Quantum bond vibrations in a C₂₆H₁₄ skeleton with seven six-membered rings

In a Su–Schrieffer–Heeger model without Coulomb terms, 26 π electrons in all, each of spin ½, move on 26 carbon atoms, bonded along 1–2–3–4–5–6–7–8–9–10–11–2, 1–19–18–4, 3–8, 5–15–16–17–18, 6–12–13–14–15, 12–26–25–24–23–13, 14–20–21–22–23. The one-electron matrix h has −t on each of the 32 bonds, and each t is the coordinate of its own untruncated oscillator, with the potential (t − 1)²/κ and the quantum ω. In units of an unstrained bond's hopping, κ = 0.5 and ω = 0.2. Enclose the ground energy E, counted from the free oscillators' zero-point energy.

Bounds are rounded outwards (lower ones down, upper ones up), and both terms of a bond's energy are rounded so as to lower it. The tables' gaps come from the printed numbers.

At t = 1, det(x + h) = (x − 1)²(x + 1)²(x² − 3)(x²⁰ − 27x¹⁸ + 304x¹⁶ − 1866x¹⁴ + 6857x¹² − 15602x¹⁰ + 21965x⁸ − 18512x⁶ + 8628x⁴ − 1863x² + 108). The occupied Hückel levels are −2.649, −2.372, −2.028, −1.890, −1.732, −1.444, −1.347, −1.175, −1.000, −1.000, −0.887, −0.721, −0.295, which before rounding give −37.079. A Lewis structure that doubles 1–19, 2–11, 3–8, 4–18, 5–15, 6–7, 9–10, 12–26, 13–23, 14–20, 16–17, 21–22, 24–25, at t = 1.5, gives E ≤ −13·2.5 = −32.5.

At any geometry the electrons' energy is at least −tr|X|, with X = h − μ, and tr|X| ≤ tr(A + XA⁻¹X)/2 for every matrix A > 0. That is quadratic in the t's, so H lies above a set of softened harmonic oscillators. For μ = 0 and a diagonal A, each atom adds −A/2. A bond gains −ct², with c the mean of 1/A on its two atoms, and its ground energy is −c/(1 − κc) + (ω/2)(√(1 − κc) − 1).
A = 2.1, as in McClelland's bound, gives E ≥ −26·1.05 − 32(0.625 + 0.0128) = −47.7096. Better, take A = 1.9 on the 14 atoms with two bonds and 2.3 on the twelve atoms with three bonds:
eight bonds of type 2–2: c = 10/19, 1 − κc = 14/19, energy −0.7143 − 0.0142
twelve bonds of type 2–3: c = 210/437, 1 − κc = 332/437, energy −0.6326 − 0.0129
twelve bonds of type 3–3: c = 10/23, 1 − κc = 18/23, energy −0.5556 − 0.0116
So E ≥ −(14·1.9 + 12·2.3)/2 − 8·0.7285 − 12·0.6455 − 12·0.5672 = −47.4804.

From above, relaxing the bonds to t = 1 + κp, with p the bond order, moves the levels to −3.37, −3.04, −2.62, −2.44, −2.26, −1.86, −1.78, −1.52, −1.29, −1.29, −1.16, −0.97, −0.44, at an elastic cost of 5.513. From the unrounded levels, that determinant gives E ≤ −42.575, and mixing in states with one phonon and one electron–hole pair gives E ≤ −42.725 (40 ms). The unrounded levels' HOMO–LUMO gap goes from 0.591 to 0.872. The tables give upper minus lower bound relative to the upper bound's gain over Hückel, here 5.646. The choice A = |X|, with μ at the Fermi level, makes the inequality exact at one geometry. At the relaxed one its diagonal is 1.70, 2.05, 2.00, 2.01, 2.00, 2.01, 1.61, 2.06, 1.67, 1.79, 1.67, 2.01, 2.01, 2.01, 1.98, 1.72, 1.70, 2.03, 1.72, 1.68, 1.78, 1.67, 2.07, 1.68, 1.78, 1.69. The first two rows are worked above, and each later bound is a separate certificate with a full matrix A.
A | E ≥ | gap
a number | −47.7096 | 88%
by number of bonds | −47.4804 | 84%
|X| with every t ≈ 1.29 | −43.294 | 10%
|X| at the relaxed geometry | −43.206 | 8.5%
optimized (10 ms) | −43.189 | 8.2%

At the relaxed geometry the comparison potential touches the true one and is convex, so for classical nuclei that geometry is the global minimum (to 10⁻⁶ in energy). The optimized A leaves frequencies of 0.73 to 0.89 times ω. Against the determinant it loses 0.614, 2.4% of that in the potential's minimum and 97.6% in zero-point energy, while the phonon admixture gains 0.150. Uncertified:
bonds | Hückel p | relaxed t | mean t in the lower bound
1–2 | 0.51 | 1.24 | 1.24
1–19 | 0.77 | 1.40 | 1.39
2–3, 4–5, 13–23 | 0.53 | 1.27 | 1.26
2–11, 15–16 | 0.59 | 1.30 | 1.29
3–4, 12–13, 13–14 | 0.53 | 1.26 | 1.26
3–8 | 0.52 | 1.26 | 1.26
4–18 | 0.52 | 1.27 | 1.26
5–6 | 0.49 | 1.23 | 1.24
5–15 | 0.56 | 1.29 | 1.28
6–7 | 0.69 | 1.36 | 1.34
6–12 | 0.41 | 1.19 | 1.20
7–8 | 0.53 | 1.25 | 1.26
8–9 | 0.58 | 1.30 | 1.29
9–10 | 0.67 | 1.34 | 1.33
10–11 | 0.67 | 1.33 | 1.33
12–26, 14–20 | 0.64 | 1.33 | 1.32
14–15 | 0.42 | 1.19 | 1.20
16–17 | 0.70 | 1.35 | 1.35
17–18 | 0.58 | 1.29 | 1.28
18–19 | 0.51 | 1.24 | 1.25
20–21, 25–26 | 0.63 | 1.31 | 1.31
21–22, 24–25 | 0.71 | 1.36 | 1.35
22–23, 23–24 | 0.55 | 1.27 | 1.27

one change | range of relaxed t | E ≥, relaxed A | E ≥, optimized A | E ≤ | gap
ω = 0.03 | as above | −42.671 | −42.670 | −42.600 | 1.3%
ω = 0.3 | as above | −43.520 | −43.485 | −42.789 | 12%
ω = 0.5 | as above | −44.150 | −44.059 | −42.902 | 20%
ω = 1 | as above | −45.723 | −45.421 | −43.124 | 38%
κ = 0.1 | 1.04 to 1.08 | −38.321 | −38.320 | −38.213 | 9.4%
κ = 0.2 | 1.08 to 1.16 | −39.553 | −39.549 | −39.344 | 9.1%
κ = 0.3 | 1.12 to 1.24 | −40.777 | −40.769 | −40.473 | 8.7%
κ = 1.2 | 1.40 to 2.00 | −51.575 | −51.530 | −50.598 | 6.9%
κ = 1.5 | 1.47 to 2.28 | −55.130 | −55.074 | −53.979 | 6.5%